47 particles with the Coulomb repulsion 1/r in a periodic 2D cell

47 identical classical particles lie in a periodic cell of area 47, which is a 60° rhombus. They and their images interact by v(r) = 1/r, in a uniform neutralizing background. Enclose e₀, the least value of the energy per particle e.

Bounds, including those on the frustration, are rounded outwards (lower ones down, upper ones up) after allowing for numerical error, which can move even a round value. Gaps come from the printed bounds.

The edges are 7.367, 7.367, and the wave exp(2πik·x) with indices (n₁ n₂) has k² = q/40.703, where q = n₁² + n₂² − n₁n₂. Take Ewald's split v = s + w with s = erfc(√π r)/r, and let a hat denote the Fourier transform. Then e = b + ½ Σ s(r) + ½ Σ m ŵ(k). The first sum is over a particle's partners and images, averaged over particles, and the second over k ≠ 0, with m = |Σ exp(2πik·x)|²/2209. The constant is b = [−ŝ(0) − w(0)]/2 = −2. Both sums are nonnegative, so e₀ ≥ −2.0001.

A Bravais lattice fits if its reciprocal basis has integer indices with determinant ±47. The best found are:
basis | q | first three r (partners) | ½ Σ s | ½ Σ m ŵ | e, at most
(7 2) (1 7) | 39, 43 | 0.979 (2), 1.028 (2), 1.339 (2) | 0.0248703 | 0.0248703 | −1.95025
(4 −3) (5 8) | 37, 49 | 0.953 (2), 1.097 (2), 1.224 (2) | 0.024884 | 0.024884 | −1.95023
(1 6) (8 1) | 31, 57 | 0.873 (2), 1.183 (2), 1.283 (2) | 0.0365 | 0.0365 | −1.9270
(1 5) (10 3) | 21, 79 | 0.718 (2), 1.393 (2), 1.437 (2) | 0.101 | 0.101 | −1.798
The best of 304 numerical descents is lower by 0.00614. A particle's nearest partners average 0.26 at 0.96, 0.26 at 0.98, 0.26 at 1.01, 0.26 at 1.03, 4.34 at 1.05–1.11 and 0.13 at 1.15, and its verified energy gives e₀ ≤ −1.95639.

Following Delsarte and Yudin, move a function g(x) = Σ g_k cos(2πk·x)/47 from the first sum to the second. Both stay nonnegative if g lies below s summed over images and g_k ≥ −ŵ(k), and the bound rises by [g₀ − g(0)]/2. Linear programs find g, and Taylor bounds on boxes prove the inequality. Gaps are relative to the 0.0436 between b and the upper bound. Unused waves have g_k = 0, so their ½ Σ m ŵ is dropped, which is listed for the best trial on the same scale. The relaxed (dual) optimum can give an unused wave an impossible m ≤ −0.002, and the first with k² < 5.5 is named.
q up to | waves | lower bound | gap | dropped | violated | seconds
13 | 54 | −1.9950 | 89% | 49% | m(4 4) = −0.37 | 0.05
27 | 96 | −1.9853 | 66% | 47% | m(6 4) = −0.28 | 0.1
43 | 162 | −1.9808 | 56% | 36% | m(8 7) = −0.067 | 0.09
91 | 336 | −1.96070 | 9.9% | under 0.1% | m(11 7) = −0.18 | 0.2
133 | 498 | −1.96019 | 8.7% | under 0.1% | m(13 11) = −0.027 | 0.5
201 | 744 | −1.96017 | 8.7% | under 0.1% | m(16 12) = −0.072 | 0.7
So −1.96017 ≤ e₀ ≤ −1.95639.

Some waves of the best certificate, with m averaged over those related by symmetry (uncertified; 0 means zero within the solvers' tolerance):
indices | number | q | k | ŵ | ŵ + g_k | m, relaxed | m, trial
(1 1) | 6 | 1 | 0.157 | 4.43 | 4.44 | 0 | 2×10⁻⁶
(2 1) | 6 | 3 | 0.271 | 1.83 | 1.83 | 0 | 6×10⁻⁶
(2 2) | 6 | 4 | 0.313 | 1.38 | 1.38 | 0 | 2×10⁻⁵
(4 3) | 12 | 13 | 0.565 | 0.277 | 0.251 | 0 | 0.00017
(5 5) | 6 | 25 | 0.784 | 0.0631 | 0.0365 | 0 | 0.00033
(6 3) | 6 | 27 | 0.814 | 0.0506 | 0.0247 | 0 | 0.0022
(6 4) | 12 | 28 | 0.829 | 0.0454 | 0.0206 | 0 | 0.0016
(6 5) | 12 | 31 | 0.873 | 0.0329 | 0.0116 | 0 | 0.0020
(6 6) | 6 | 36 | 0.940 | 0.0196 | 0.0031 | 0 | 0.0067
(7 4) | 12 | 37 | 0.953 | 0.0177 | 0.0016 | 0 | 0.019
(7 5) | 12 | 39 | 0.979 | 0.0144 | 0.00072 | 0 | 0.013
(7 6) | 12 | 43 | 1.028 | 0.00971 | 0 | 0.10 | 0.0086
(8 4) | 6 | 48 | 1.086 | 0.00597 | 0 | 0.61 | 0.84
(7 7) | 6 | 49 | 1.097 | 0.00543 | 0 | 0.17 | 0.0060
(8 5) | 12 | 49 | 1.097 | 0.00543 | 0 | 0.012 | 0.0050
(8 6) | 12 | 52 | 1.130 | 0.00408 | 0.00032 | 0 | 0.0048
(8 7) | 12 | 57 | 1.183 | 0.00255 | 0.00073 | 0 | 0.0044
(9 5) | 12 | 61 | 1.224 | 0.00176 | 0.0020 | 0 | 0.0015
(9 6) | 12 | 63 | 1.244 | 0.00146 | 0.0021 | 0 | 0.0027
(8 8) | 6 | 64 | 1.254 | 0.00133 | 0.0013 | 0 | 0.0042
(9 7) | 12 | 67 | 1.283 | 0.00101 | 0.0020 | 0 | 0.00065
Over all waves, and from unrounded values, the trial's ½ Σ (ŵ + g_k) m is 60% of the gap, with 7% from (4 3), and its pairs' s − g is the rest.

The infinite triangular crystal has e = −1.960516. This cell provably frustrates it, by between 0.00034 and 0.0042 per particle.